BeC⁸⁺ at a bond length of 0.2: a two-sided bound from Temple's inequality, with a James–Coolidge function

Electrons 1 and 2 move around two fixed nuclei on the z axis: A, of charge 6, at z = −0.1, and B, of charge 4, at z = 0.1. Electron 1's distances from them are a₁ and b₁, electron 2's are a₂ and b₂, u is the distance between the electrons, and ∇ acts on the coordinates of both. E is the ground-state energy. In atomic units, without the constant Coulomb energy between A and B,
  H = −∇²/2 + V, with V = −6/a₁ − 6/a₂ − 4/b₁ − 4/b₂ + 1/u.
The task is to bound E from both sides, without a basis set. Proved bounds are rounded outwards at each step, starting from unrounded values, and the window comes from the printed bounds.

Use the prolate spheroidal coordinates λ₁ = (a₁ + b₁)/0.2 and μ₁ = (a₁ − b₁)/0.2, let p₁ = λ₁² − μ₁², and likewise for electron 2, so that V = 1/u − 100λ₁/p₁ − 100λ₂/p₂ + 20μ₁/p₁ + 20μ₂/p₂. The ground state is unique and positive, so it is a function of λ₁, μ₁, λ₂, μ₂ and u that is symmetric in 1 and 2. With Δ = ∇²,
  |∇λ₁|² = 100(λ₁² − 1)/p₁, |∇μ₁|² = 100(1 − μ₁²)/p₁, |∇u|² = 2, Δλ₁ = 200λ₁/p₁, Δμ₁ = −200μ₁/p₁, Δu = 4/u,
  ∇λ₁·∇u = (λ₁(p₁ − λ₂² − μ₂² + 100u²) + 2λ₂μ₁μ₂)/(2up₁),
  ∇μ₁·∇u = −(μ₁(−p₁ − λ₂² − μ₂² + 100u²) + 2λ₁λ₂μ₂)/(2up₁),
and likewise with 1 and 2 exchanged. The other products of gradients are 0.

Let E₁ be the next level among states of this form. On these states (H − E)(H − E₁) ≥ 0, as no level lies between. For a trial state with mean ⟨H⟩ < E₁ and variance σ² = ⟨H²⟩ − ⟨H⟩², that gives
  ⟨H⟩ − σ²/(E₁ − ⟨H⟩) ≤ E ≤ ⟨H⟩ (Temple's inequality).
E₁ may be replaced by a proved lower bound that is still above ⟨H⟩, but not by a variational estimate, which is too high. So first bound E₁ from below.

Leaving out the repulsion can only lower each level, and leaves sums of two orbital energies. The two orbitals have opposite angular momenta about the axis, and a larger angular momentum costs more. The lowest such state of this form is 1σ², and every other is at least as high as 1σ2σ or 1π².

To bound the orbital energies from below, let T = (k² − ∇²)/2 for one electron, and let −U be its attraction to the nuclei. By the Birman–Schwinger principle, it has as many levels below −k²/2 as kT⁻¹U has eigenvalues above k. For one nucleus of charge Z, that operator's eigenvalues are Z/n, and its eigenfunctions are the Sturmians of shell n, which are hydrogen-like orbitals that all have the exponent k. Keep the shells n ≤ N on each nucleus, and raise its other eigenvalues to Z/(N + 1). The result is the constant 10/(N + 1) plus an operator of finite rank, whose eigenvalues come from the Sturmians' overlaps, such as (1 + kR) exp(−kR) for two 1s Sturmians a distance R apart. Solving for k, separately for each parity in x and y, gives these lower bounds:
  orbital | N = 1 | N = 2 | N = 3
  1σ | −38.47 | −37.36 | −37.09
  2σ | −16.61 | −14.51 | −14.20
  1π | −12.51 | −11.97 | −11.91
Those for N = 3 were verified in interval arithmetic. They give −51.29 for 1σ2σ and −23.82 for 1π², which proves E₁ ≥ −51.29.

Now take ψ = P exp(−S), with P a polynomial and S = α(λ₁ + λ₂) + β(μ₁ + μ₂). Then
  Hψ = (WP + ∇S·∇P − ΔP/2) exp(−S), with W = V + ΔS/2 − |∇S|²/2.
If every term of P has a factor 1 + u/2 or u², the pole 1/u cancels. The variance is the mean square of Hψ/ψ − ⟨H⟩, the deviation of the local energy. The tables of regions show where that is large, but do not steer the search. Each round screens the unused terms in a fixed list of 46, with rough integrals and exponents. It shortlists the three that look best and, at random, up to three that look poorer, optimizes these more accurately, and keeps whichever gives the least σ². From round 4 on, it also keeps the runner-up, not counting near-ties, if that cuts σ² by a further 12% or so. For each state that is kept, P is optimized again after S is rounded. These rounds are only computed, and the last state is then treated rigorously.

Start with S = 0.82(λ₁ + λ₂) + 0.28(μ₁ + μ₂) and P = 1 + u/2.
Then ⟨H⟩ ≈ −69.02 and σ² ≈ 69. Temple's correction is about 69/18 ≈ 3.8.

Round 1. Of five regions, which may overlap, these have the largest shares of the variance:
  region | probability | share of σ² | mean deviation there
  u < 0.2 | 25% | 41% | 1
  an electron within 0.05 of a nucleus | 7% | 55% | −11
  μ₁μ₂ < −0.4 | 9% | 24% | −7
With the parameters that minimize σ² for each shortlisted term:
  term | its coefficient | ⟨H⟩ | σ²
  (1 + u/2)(λ₁³ + λ₂³) | no gain (meaning under about 1%)
  u² | no gain
  (1 + u/2)(μ₁² + μ₂²) | 0.12 | −69.28 | 3.59
  (1 + u/2)(λ₁μ₁² + λ₂μ₂²) | 0.098 | −69.18 | 16.4
  (1 + u/2)(λ₁μ₂² + λ₂μ₁²) | 0.039 | −69.24 | 17.2
  u²(λ₁μ₁μ₂ + λ₂μ₁μ₂) | −0.081 | −69.02 | 67.2
Keep (1 + u/2)(μ₁² + μ₂²). Rounded, S = 0.8(λ₁ + λ₂) + 0.21(μ₁ + μ₂) and P = (1 + u/2)(1 + 0.12(μ₁² + μ₂²)).
Then ⟨H⟩ ≈ −69.28 and σ² ≈ 3.6. Temple's correction is about 3.6/18 ≈ 0.20.

Round 2. Of five regions, which may overlap, these have the largest shares of the variance:
  region | probability | share of σ² | mean deviation there
  u < 0.2 | 23% | 45% | −1.4
  an electron over 0.3 from both nuclei | 26% | 28% | 0.9
  μ₁μ₂ > 0.4 | 11% | 20% | −1.3
With the parameters that minimize σ² for each shortlisted term:
  term | its coefficient | ⟨H⟩ | σ²
  u² | −0.48 | −69.31 | 1.44
  μ₁μ₂u² | no gain
  u³ | −0.49 | −69.30 | 2.45
  (1 + u/2)(μ₁ + μ₂) | −0.032 | −69.28 | 3.50
  u⁴(μ₁ + μ₂) | 0.12 | −69.28 | 3.55
  u²(λ₁ + λ₂) | −0.052 | −69.31 | 2.27
Keep u². Rounded, S = 0.786(λ₁ + λ₂) + 0.212(μ₁ + μ₂) and P = (1 + u/2)(1 + 0.12(μ₁² + μ₂²)) − 0.5u².
Then ⟨H⟩ ≈ −69.31 and σ² ≈ 1.5. Temple's correction is about 1.5/18 ≈ 0.083.

Round 3. Of five regions, which may overlap, these have the largest shares of the variance:
  region | probability | share of σ² | mean deviation there
  u < 0.2 | 25% | 36% | −0.3
  an electron within 0.05 of a nucleus | 8% | 32% | 0.1
  an electron over 0.3 from both nuclei | 25% | 28% | 0.3
With the parameters that minimize σ² for each shortlisted term:
  term | its coefficient | ⟨H⟩ | σ²
  u³ | 0.27 | −69.31 | 1.33
  u²(μ₁³ + μ₂³) | 0.049 | −69.31 | 1.29
  (1 + u/2)(μ₁³ + μ₂³) | 0.0080 | −69.31 | 1.17
  (1 + u/2)(λ₁μ₂ + λ₂μ₁) | no gain
  u³(λ₁μ₁ + λ₂μ₂) | no gain
Keep (1 + u/2)(μ₁³ + μ₂³). Rounded, S = 0.786(λ₁ + λ₂) + 0.221(μ₁ + μ₂) and P = (1 + u/2)(1 + 0.12(μ₁² + μ₂²) + 0.008(μ₁³ + μ₂³)) − 0.5u².
Then ⟨H⟩ ≈ −69.31 and σ² ≈ 1.2. Temple's correction is about 1.2/18 ≈ 0.067.

Round 4. Of five regions, which may overlap, these have the largest shares of the variance:
  region | probability | share of σ² | mean deviation there
  u < 0.2 | 25% | 37% | −0.3
  an electron within 0.05 of a nucleus | 8% | 31% | within ±0.05
  an electron over 0.3 from both nuclei | 25% | 30% | 0.3
With the parameters that minimize σ² for each shortlisted term:
  term | its coefficient | ⟨H⟩ | σ²
  u⁴ | 0.17 | −69.314 | 1.10
  (1 + u/2)(λ₁² + λ₂²) | −0.0018 | −69.315 | 1.09
  u²(λ₁λ₂μ₁ + λ₁λ₂μ₂) | no gain
  u³ | 0.26 | −69.314 | 1.06
The table's best two together give σ² ≈ 0.891.
Keep u³ and (1 + u/2)(λ₁² + λ₂²). Rounded, S = 0.78(λ₁ + λ₂) + 0.22(μ₁ + μ₂) and P = (1 + u/2)(1 + 0.12(μ₁² + μ₂²) + 0.008(μ₁³ + μ₂³) − 0.002(λ₁² + λ₂²)) − 0.6u² + 0.35u³.
Then ⟨H⟩ ≈ −69.317 and σ² ≈ 0.92. Temple's correction is about 0.92/18 ≈ 0.051.

Round 5. Of five regions, which may overlap, these have the largest shares of the variance:
  region | probability | share of σ² | mean deviation there
  u < 0.2 | 25% | 38% | −0.2
  an electron within 0.05 of a nucleus | 8% | 37% | within ±0.05
  an electron over 0.3 from both nuclei | 25% | 28% | 0.2
With the parameters that minimize σ² for each shortlisted term:
  term | its coefficient | ⟨H⟩ | σ²
  u²(λ₁μ₂² + λ₂μ₁²) | −0.015 | −69.317 | 0.704
  (1 + u/2)(λ₁ + λ₂) | 0.074 | −69.318 | 0.632
  u²(μ₁² + μ₂²) | −0.081 | −69.317 | 0.693
  (1 + u/2)(λ₁μ₁ + λ₂μ₂) | 0.0032 | −69.318 | 0.870
Keep (1 + u/2)(λ₁ + λ₂). Rounded, S = 0.83(λ₁ + λ₂) + 0.22(μ₁ + μ₂) and P = (1 + u/2)(1 + 0.15(μ₁² + μ₂²) + 0.009(μ₁³ + μ₂³) − 0.0059(λ₁² + λ₂²) + 0.078(λ₁ + λ₂)) − 0.9u² + 0.5u³.
Then ⟨H⟩ ≈ −69.317 and σ² ≈ 0.65. Temple's correction is about 0.65/18 ≈ 0.036.

Round 6. With the parameters that minimize σ² for each shortlisted term:
  term | its coefficient | ⟨H⟩ | σ²
  u³(λ₁μ₂ + λ₂μ₁) | no gain
  (1 + u/2)(λ₁³ + λ₂³) | 0.0011 | −69.319 | 0.529
  μ₁μ₂u² | −0.10 | −69.318 | 0.586
  u³(μ₁³ + μ₂³) | no gain
  u³(λ₁ + λ₂) | −0.033 | −69.318 | 0.615
  (1 + u/2)(λ₁²λ₂ + λ₁λ₂²) | −0.00038 | −69.319 | 0.574
Keep (1 + u/2)(λ₁³ + λ₂³). Rounded, S = 0.82(λ₁ + λ₂) + 0.22(μ₁ + μ₂) and P = (1 + u/2)(1 + 0.15(μ₁² + μ₂²) + 0.009(μ₁³ + μ₂³) − 0.0137(λ₁² + λ₂²) + 0.0792(λ₁ + λ₂) + 0.0011(λ₁³ + λ₂³)) − 0.76u² + 0.39u³.
Then ⟨H⟩ ≈ −69.319 and σ² ≈ 0.55. Temple's correction is about 0.55/18 ≈ 0.031.

Round 7. Of five regions, which may overlap, these have the largest shares of the variance:
  region | probability | share of σ² | mean deviation there
  u < 0.2 | 25% | 45% | within ±0.05
  an electron within 0.05 of a nucleus | 8% | 32% | 0.2
  μ₁μ₂ > 0.4 | 12% | 28% | 0.1
With the parameters that minimize σ² for each shortlisted term:
  term | its coefficient | ⟨H⟩ | σ²
  (1 + u/2)(λ₁²λ₂ + λ₁λ₂²) | −0.00033 | −69.320 | 0.484
  u²(λ₁² + λ₂²) | −0.010 | −69.320 | 0.469
  (1 + u/2)(μ₁ + μ₂) | 0.027 | −69.319 | 0.514
  (1 + u/2)(λ₁μ₁ + λ₂μ₂) | 0.0043 | −69.319 | 0.505
One more, within 2% of the best, is left out of the table.
Keep u²(λ₁² + λ₂²). Rounded, S = 0.82(λ₁ + λ₂) + 0.22(μ₁ + μ₂) and P = (1 + u/2)(1 + 0.15(μ₁² + μ₂²) + 0.009(μ₁³ + μ₂³) − 0.016(λ₁² + λ₂²) + 0.084(λ₁ + λ₂) + 0.0017(λ₁³ + λ₂³)) − 0.85u² + 0.8u³ − 0.01u²(λ₁² + λ₂²).
Then ⟨H⟩ ≈ −69.319 and σ² ≈ 0.48. Temple's correction is about 0.48/18 ≈ 0.027.

Round 8. With the parameters that minimize σ² for each shortlisted term:
  term | its coefficient | ⟨H⟩ | σ²
  (1 + u/2)(λ₁μ₁ + λ₂μ₂) | 0.0046 | −69.320 | 0.446
  u³(λ₁ + λ₂) | no gain
  u³(μ₁² + μ₂²) | no gain
Two more, within 2% of the best, are left out of the table.
Keep (1 + u/2)(λ₁μ₁ + λ₂μ₂). Rounded, S = 0.822(λ₁ + λ₂) + 0.224(μ₁ + μ₂) and P = (1 + u/2)(1 + 0.15(μ₁² + μ₂²) + 0.01(μ₁³ + μ₂³) − 0.017(λ₁² + λ₂²) + 0.09(λ₁ + λ₂) + 0.0017(λ₁³ + λ₂³) + 0.005(λ₁μ₁ + λ₂μ₂)) − 0.86u² + 0.85u³ − 0.01u²(λ₁² + λ₂²).
Then ⟨H⟩ ≈ −69.320 and σ² ≈ 0.45. Temple's correction is about 0.45/18 ≈ 0.025.

Round 9. Of five regions, which may overlap, these have the largest shares of the variance:
  region | probability | share of σ² | mean deviation there
  u < 0.2 | 25% | 48% | 0.1
  an electron within 0.05 of a nucleus | 8% | 36% | within ±0.05
  μ₁μ₂ > 0.4 | 12% | 34% | within ±0.05
With the parameters that minimize σ² for each shortlisted term:
  term | its coefficient | ⟨H⟩ | σ²
  μ₁μ₂u³ | no gain
  u²(μ₁³ + μ₂³) | no gain
  (1 + u/2)(λ₁μ₂² + λ₂μ₁²) | 0.0042 | −69.320 | 0.419
Two more, within 2% of the best, are left out of the table.
Keep (1 + u/2)(λ₁μ₂² + λ₂μ₁²). Rounded, S = 0.842(λ₁ + λ₂) + 0.223(μ₁ + μ₂) and P = (1 + u/2)(1 + 0.154(μ₁² + μ₂²) + 0.011(μ₁³ + μ₂³) − 0.017(λ₁² + λ₂²) + 0.12(λ₁ + λ₂) + 0.0019(λ₁³ + λ₂³) + 0.005(λ₁μ₁ + λ₂μ₂) + 0.004(λ₁μ₂² + λ₂μ₁²)) − u² + 0.94u³ − 0.011u²(λ₁² + λ₂²).
Then ⟨H⟩ ≈ −69.320 and σ² ≈ 0.43. Temple's correction is about 0.43/18 ≈ 0.024.

Round 10. With the parameters that minimize σ² for each shortlisted term:
  term | its coefficient | ⟨H⟩ | σ²
  u²(λ₁μ₁ + λ₂μ₂) | no gain
  μ₁μ₂(1 + u/2) | −0.0087 | −69.321 | 0.389
  (1 + u/2)(λ₁²μ₂ + λ₂²μ₁) | no gain
Two more, within 2% of the best, are left out of the table.
Keep μ₁μ₂(1 + u/2). Rounded, S = 0.845(λ₁ + λ₂) + 0.224(μ₁ + μ₂) and P = (1 + u/2)(1 + 0.156(μ₁² + μ₂²) + 0.012(μ₁³ + μ₂³) − 0.017(λ₁² + λ₂²) + 0.128(λ₁ + λ₂) + 0.0018(λ₁³ + λ₂³) + 0.005(λ₁μ₁ + λ₂μ₂) + 0.005(λ₁μ₂² + λ₂μ₁²) − 0.009μ₁μ₂) − u² + u³ − 0.011u²(λ₁² + λ₂²).
Then ⟨H⟩ ≈ −69.321 and σ² ≈ 0.40. Temple's correction is about 0.40/18 ≈ 0.022.
One more round still finds a gain, but only 10 rounds were planned, so stop here.

For the last state kept, Neumann's expansion of 1/u reduces the integrals to one dimension, where they were enclosed in interval arithmetic. One term of (Hψ)² has a factor 1/u², which that expansion can't treat. It is the square of a vector's component along the line between the electrons, and where they are close it was bounded by the whole vector's square, which adds a little to the variance. The result is ⟨H⟩ ≈ −69.32050 and σ² ≤ 0.406. Temple's correction is at most 0.406/18.0 ≤ 0.0226, which proves −69.3432 ≤ E ≤ −69.3205, a window of 0.023.